Local energies of the J₁–J₂ XX chain

Each site n ∈ ℤ has a spin ½, with Pauli matrices Xₙ, Yₙ, Zₙ, and

H = Σₙ [XₙXₙ₊₁ + YₙYₙ₊₁ − 1.5 (XₙXₙ₊₂ + YₙYₙ₊₂)].

Bound the ground-state energy per site, e, by Barta's inequality with Jastrow functions.

Bounds are rounded outwards (lower ones down, upper ones and ⟨H⟩ up). Gaps come from the printed bounds.

Turning sites 1, 3, … by π about z leaves no positive off-diagonal element. The ground state is then nonnegative, so for any ψ > 0, e is an average of the local energy Hψ/ψ per site over configurations, and at least its minimum.

For ψ = 1 the local energy is 0 on the repeated pattern ↑, −2 on ↑↓, −10/3 on ↑↑↓, −2.5 on ↑↑↑↓ and −4 on ↑↑↓↓, and a search of all patterns finds nothing lower than −4.

For ψ = Πₙ u^((1/2) ZₙZₙ₊₁), lowering Zₙ and raising Zₙ₊₁ multiplies ψ by u^(−Zₙ₋₁ + Zₙ₊₂); lowering Zₙ and raising Zₙ₊₂, by u^(−Zₙ₋₁ + Zₙ₊₃) (with the values before the move).

pattern | local energy | at u = 10/9
↑ | 0 | 0.0000
↑↓ | −2u² | −2.4691
↑↑↓ | −4/3 − 2u² | −3.8025
↑↑↑↓ | −2.5 | −2.5000
↑↑↓↓ | −3 − u⁻² | −3.8100

Each piece of the local energy depends on at most five consecutive spins, so a configuration is a path through overlapping words, and the lowest is a cycle. The table shows a few, including the lowest from a search of them all, the pattern ↑↑↓↓, so e ≥ −3.81.

For ψ = Πₙ u^((1/2) ZₙZₙ₊₁) v^((1/2) ZₙZₙ₊₂), lowering Zₙ and raising Zₙ₊₁ multiplies ψ by u^(−Zₙ₋₁ + Zₙ₊₂) v^(−Zₙ₋₂ + Zₙ₋₁ − Zₙ₊₂ + Zₙ₊₃); lowering Zₙ and raising Zₙ₊₂, by u^(−Zₙ₋₁ + Zₙ₊₃) v^(−Zₙ₋₂ + Zₙ₊₄).

pattern | local energy | at u = 14/15, v = 8/9
↑ | 0 | 0.0000
↑↓ | −2u²v⁻⁴ | −2.7907
↑↑↓ | −(4/3)v² − 2u² | −2.7957
↑↑↑↓ | −1 − 1.5v² | −2.1852
↑↑↓↓ | −u⁻²v⁴ − 3v² | −3.0870
↑↑↑↓↓↓ | −(8/3)u⁻² | −3.0612
↑↑↓↑↓↓↑↓ | −1 − 1.5u²v⁻² − 0.5u² | −3.08931

With words of seven spins, the search finds no cycle below the pattern ↑↑↓↑↓↓↑↓, so e ≥ −3.0894.

A matrix-product state of bond dimension 32 gives e ≤ −2.836. Each row below optimizes one factor for every product of z components of its type and of even degree. The factors printed above were simplified, so a row of the same type can do better. A gap is the distance to −2.836 as a fraction of |e| ≈ 2.836.

products | factors | e ≥ | gap | some lowest patterns | ⟨H⟩ in ψ | time
pairs, distance ≤ 1 | 1 | −3.809 | 34% | ↑↑↓, ↑↑↓↓ | −2.350 | 0.01 s
pairs, distance ≤ 2 | 2 | −3.081 | 8.6% | ↑↑↓↓, ↑↑↑↓↓↓, ↑↑↓↑↓↓↑↓ | −2.680 | 0.02 s
pairs, distance ≤ 3 | 3 | −3.081 | 8.6% | ↑↑↓↓, ↑↑↑↓↓↓, ↑↑↓↑↓↓↑↓ | −2.688 | 0.01 s
pairs, distance ≤ 4 | 4 | −2.991 | 5.5% | ↑↓, ↑↑↓↓, ↑↑↑↓↓↓ | −2.735 | 0.03 s
pairs, distance ≤ 5 | 5 | −2.991 | 5.5% | ↑↓, ↑↑↓↓, ↑↑↑↓↓↓ | −2.734 | 0.04 s
pairs, distance ≤ 6 | 6 | −2.952 | 4.1% | ↑↓, ↑↑↓↓, ↑↑↑↑↓↓↓↓ | not computed | 0.2 s
degree ≤ 4, distance ≤ 5 | 15 | −2.957 | 4.3% | ↑↓, ↑↑↓↓, ↑↑↑↑↓↓↓↓ | −2.612 | 0.3 s
degree ≤ 4, distance ≤ 6 | 26 | −2.918 | 2.9% | ↑↓, ↑↑↓↓, ↑↑↓↓↑↓ | not computed | 1 s

So local energies and that state give −2.918 ≤ e ≤ −2.836. The lower bound comes from the optimized factors of the row “degree ≤ 4, distance ≤ 6”, by a separate certificate that is not printed. For comparison, locally translation-invariant density matrices on seven spins give e ≥ −2.957 (0.4 s), a gap of 0.121, which is 1.5 times wider than the 0.082 of local energies.